Torsional levels of 1,1-dibromo-1,2-difluoroethane

Let φ be the F–C–C–F dihedral angle of 1,1-dibromo-1,2-difluoroethane (SMILES FCC(F)(Br)Br). In cm⁻¹, on 2π-periodic functions,

H = −(d/dφ)F(d/dφ) + V, F = 0.78 − 0.002 cos φ − 0.096 cos 2φ,
V = 1228 + 3 cos φ + 205 cos 2φ + 1123 cos 3φ − cos 4φ + 3 cos 5φ.

V was fitted to MP2/def2-TZVP energies along a relaxed scan (rms error 10 cm⁻¹), and F to the inverse reduced moment of inertia; the rounded numbers define H. Let E₀ < E₁ < … be the levels whose states are even in φ. Bound the ground level E₀ and the spacings above it, and find what they prove about the shape of 1,1-dibromo-1,2-difluoroethane. All claims are about this model, not about experiment.

Bounds, including derived ones, the tabulated min U and any figure marked "at least" or "at most", are rounded outwards (lower ones down, upper ones up). Percentages come from the printed numbers.

Between 0° and 180°, V peaks at 0° (2561.0) and 122° (2253.0). The well at 62° has V = 0.214 and V″ = 10457.8, so its harmonic quantum is √(2·0.832476·10457.8) = 131.954 and its harmonic ground level 66.191. The well at 180° has V = 303.000 and V″ = 9381.00, so its harmonic quantum is √(2·0.686000·9381.00) = 113.449 and its harmonic ground level 359.725.

For any S(φ), Barta's inequality with exp S gives E₀ ≥ min U, where U = V − (FS′)′ − FS′². A cosine series S makes U a polynomial in cos φ, whose minimum is checked by Sturm's theorem.

S = 28.5 cos φ − 14.9 cos 2φ gives U ≈ 544.5 + 690.4 cos φ + 535.5 cos 2φ + 414.9 cos 3φ + 332.4 cos 4φ + 43.3 cos 5φ − 21.3 cos 6φ, with the minima 38.8 at 62° and 47.9 at 135°.

S = −0.632 cos φ − 1.136 cos 2φ − 8.456 cos 3φ gives a U with the minima 64.65 at 58°, 64.65 at 67° and 353 at 180°.

S = 23.769 cos φ − 16.8127 cos 2φ − 2.125 cos 3φ − 1.734 cos 4φ gives a U with the minima 65.008 at 58°, 65.004 at 67° and 65.125 at 155°.

cosines in S | best min U found | distance to the upper bound 65.649720, relative to the zero-point energy 65.4 | time
1 | 0.2 | 100% | 50 ms
2 | 38.7 | 41% | 100 ms
3 | 64.64 | 1.5% | 100 ms
4 | 65.00 | 0.99% | 200 ms
6 | 65.624 | 0.039% | 400 ms
8 | 65.6482 | 0.0023% | 600 ms
12 | 65.649643 | 0.00012% | 1.1 s

Excited levels need another argument. Keep cos mφ for m ≤ M. Within the omitted waves H ≥ 0.682m², and only the first 5 of them couple back, so a finite matrix bounds every level from below. That floor passes E₃ only from m ≈ √(359.5/0.682) = 23.0. The upper ends are Ritz values, and the results after this table use M = 56. Rows that would repeat the one above are left out.

M | E₀ | E₃ | time
8 | [−258, 146] | [98, 983] | 8 ms
16 | [−116, 72] | [87, 440] | 10 ms
24 | [64.85, 65.73] | [212, 360] | 20 ms
32 | [65.6489, 65.6501] | [359.4475, 359.4528] | 30 ms
40 | [65.649718, 65.649720] | [359.452029, 359.452033] | 40 ms
48 | [65.649719, 65.649720] | [359.452031, 359.452032] | 60 ms

In this table Barta's bound with 4 cosines is passed at M = 32. The lowest harmonic level, 66.191, is too high by at least 0.54.

With E₁ in [195.6431, 195.6432], the spacing E₁ − E₀ is 129.99 to 130.00. The same truncation works in the other sector, where the bounds are subtracted before rounding. Among sin mφ, the lowest level is at most 6×10⁻⁹ above E₀. E₀ is about 2187.4 below the lowest peak, at 122°.

Which levels belong to the well at 180°? A Ritz vector's residual, over the certified distance to the neighbouring levels, bounds the error in any probability (Davis–Kahan), here by 5×10⁻⁶. The weights from 122° to 180°, with its symmetric images, are:

level | energy | weight
E₀ | [65.649719, 65.649720] | ≤ 0.001
E₁ | [195.6431, 195.6432] | ≤ 0.001
E₂ | [323.6431, 323.6432] | ≤ 0.001
E₃ | [359.452031, 359.452032] | ≥ 0.999

So E₃ is the first of these levels to lie mostly in that range, and it is below the well's rim, 2253.0. That conformer of 1,1-dibromo-1,2-difluoroethane is 293.80 to 293.81 cm⁻¹ above the ground level. Against the well at 62°, the minima alone would say 302.79, and the harmonic levels 293.53.

Gaps and ratios use the printed bounds unless stated. Intermediate decimals and uncertified values are each rounded from full precision.